Ground-state phase diagram of the Ising model on the stretched triangular lattice

The infinite stretched triangular lattice consists of the integer points (x, y) with x + y even, with metric R² = x² + 5y². Each site has a spin σ = ±1, and H = Σ J σᵢσⱼ, counting each pair once, with couplings labelled by symmetry class.

class | R² | example | pairs per site
1 | 4 | (0,0) to (2,0) | 1
2 | 6 | (0,0) to (1,1) | 2
3 | 14 | (0,0) to (3,1) | 2
4 | 16 | (0,0) to (4,0) | 1

Bound the ground-state energy per site, E₀, for all real J₁, J₂, J₃ and J₄.

With spatial averages C = ⟨σᵢσⱼ⟩, the energy per site is E = J₁C₁ + 2J₂C₂ + 2J₃C₃ + J₄C₄. An inequality that holds in every state of a small cluster can be averaged over all the cluster's symmetry images. That makes it a linear constraint on these moments in any configuration, periodic or not. Below, a, b, c, … are the values on a cluster's sites, in order, and brackets give the classes of their pairs.

On the straight row a (−2,0), b (0,0), c (2,0) [ab, bc in class 1; ac in 4], ⟨(a−b+c)²⟩ = 3 − 4C₁ + 2C₄ ≥ 1, as the sum is odd, so L₁ = 1 − 2C₁ + C₄ ≥ 0.
On the triangle a (−2,0), b (0,0), c (1,1) [ab in 1; bc in 2; ac in 3], (a−b+c)² ≥ 1 gives L₂ = 1 − C₁ − C₂ + C₃ ≥ 0.
On the sites of L₂, (b+c−a)² ≥ 1 gives L₃ = 1 − C₁ + C₂ − C₃ ≥ 0.
On (0,0), (4,0), (1,1) [ac in 2; bc in 3; ab in 4], (a+b−c)² ≥ 1 gives L₄ = 1 − C₂ − C₃ + C₄ ≥ 0.
On the sites of L₄, (b+c−a)² ≥ 1 gives L₅ = 1 − C₂ + C₃ − C₄ ≥ 0.
On the sites of L₄, (a−b+c)² ≥ 1 gives L₆ = 1 + C₂ − C₃ − C₄ ≥ 0.
On the sites of L₄, (a+b+c)² ≥ 1 gives L₇ = 1 + C₂ + C₃ + C₄ ≥ 0.
On (0,0), (2,0), (1,1) [ab in 1; ac, bc in 2], (a+b−c)² ≥ 1 gives L₈ = 1 + C₁ − 2C₂ ≥ 0.
On the sites of L₈, (a+b+c)² ≥ 1 gives L₉ = 1 + C₁ + 2C₂ ≥ 0.
On the sites of L₁, (a+b+c)² ≥ 1 gives L₁₀ = 1 + 2C₁ + C₄ ≥ 0.
On a (−2,0), b (0,0), c (2,0), d (−1,1), e (1,1) [ab, bc, de in 1; ad, bd, be, ce in 2; ae, cd in 3; ac in 4], ⟨(a+b+c−d−e)²⟩ = 5 + 6C₁ − 8C₂ − 4C₃ + 2C₄ ≥ 1, so L₁₁ = 2 + 3C₁ − 4C₂ − 2C₃ + C₄ ≥ 0.
On the sites of L₁₁, ⟨(a+b+c+d+e)²⟩ = 5 + 6C₁ + 8C₂ + 4C₃ + 2C₄ ≥ 1, so L₁₂ = 2 + 3C₁ + 4C₂ + 2C₃ + C₄ ≥ 0.

These enclose a polytope with 7 vertices. As E is linear, its least value at a vertex bounds E₀ from below.

vertex | k with Lₖ = 0 | C₁ | C₂ | C₃ | C₄ | E
I | 1, 2, 3, 4, 5, 6, 8, 11 | 1 | 1 | 1 | 1 | J₁ + 2J₂ + 2J₃ + J₄
II | 1, 2, 3, 5, 6, 7, 9, 12 | 1 | −1 | −1 | 1 | J₁ − 2J₂ − 2J₃ + J₄
III | 5, 6, 8, 9, 10, 11, 12 | −1 | 0 | 0 | 1 | J₄ − J₁
IV | 3, 4, 6, 9, 10, 11 | −1/3 | −1/3 | 1 | −1/3 | (6J₃ − J₁ − 2J₂ − J₄)/3
V | 1, 2, 4, 7, 8, 10, 11 | 0 | 1/2 | −1/2 | −1 | J₂ − J₃ − J₄
VI | 1, 3, 4, 7, 9, 10, 12 | 0 | −1/2 | 1/2 | −1 | J₃ − J₂ − J₄
VII | 2, 5, 7, 8, 10, 12 | −1/3 | 1/3 | −1 | −1/3 | (2J₂ − J₁ − 6J₃ − J₄)/3

Periodic structures realize these:
I: σ = +1 everywhere.
II: σ = −1 only where x ≡ 0 mod 2 (2-site cell).
III: σ = −1 only where x − y ≡ 0 mod 4 (2-site cell).
IV: σ = −1 only where x ≡ 0 mod 3 (3-site cell).
V: σ = −1 only where x − y ≡ 0, 2 mod 8 (4-site cell).
VI: σ = −1 only where 3x − y ≡ 0, 2 mod 8 (4-site cell).
VII: σ = −1 only where x ≡ 0, 1, 2 mod 6 (6-site cell).

As all 7 are realized, the bound is always exact. A realized vertex is a ground state wherever no adjacent vertex (in brackets) is lower, for example:
V: J₁ + J₂ + 3J₃ + 2J₄ ≥ 0 (I), J₁ + 2J₄ ≥ 3J₂ + J₃ (II), J₃ + 2J₄ ≥ J₁ + J₂ (III), 9J₃ + 2J₄ ≥ J₁ + 5J₂ (IV), J₃ ≥ J₂ (VI), 2J₄ ≥ J₁ + J₂ + 3J₃ (VII).
VI: J₁ + 3J₂ + J₃ + 2J₄ ≥ 0 (I), J₁ + 2J₄ ≥ J₂ + 3J₃ (II), J₂ + 2J₄ ≥ J₁ + J₃ (III), J₂ + 3J₃ + 2J₄ ≥ J₁ (IV), J₂ ≥ J₃ (V), 5J₂ + 2J₄ ≥ J₁ + 9J₃ (VII).
VII: J₁ + J₂ + 3J₃ + J₄ ≥ 0 (I), J₁ + J₄ ≥ 2J₂ (II), 3J₃ + 2J₄ ≥ J₁ + J₂ (III), J₁ + J₂ + 3J₃ ≥ 2J₄ (V), J₁ + 9J₃ ≥ 5J₂ + 2J₄ (VI).

The last table starts from the box in which each moment has its own range, and admits the Lₖ by cluster size. It counts the region's vertices and those that a structure realizes. The searches whose results were kept took 0.02 s, with candidate clusters and inequalities already listed.

inequalities | vertices | realized | relative volume
none | 16 | 2 | 12.0
up to 3 sites | 9 | 7 | 1.20
up to 5 sites | 7 | 7 | 1.00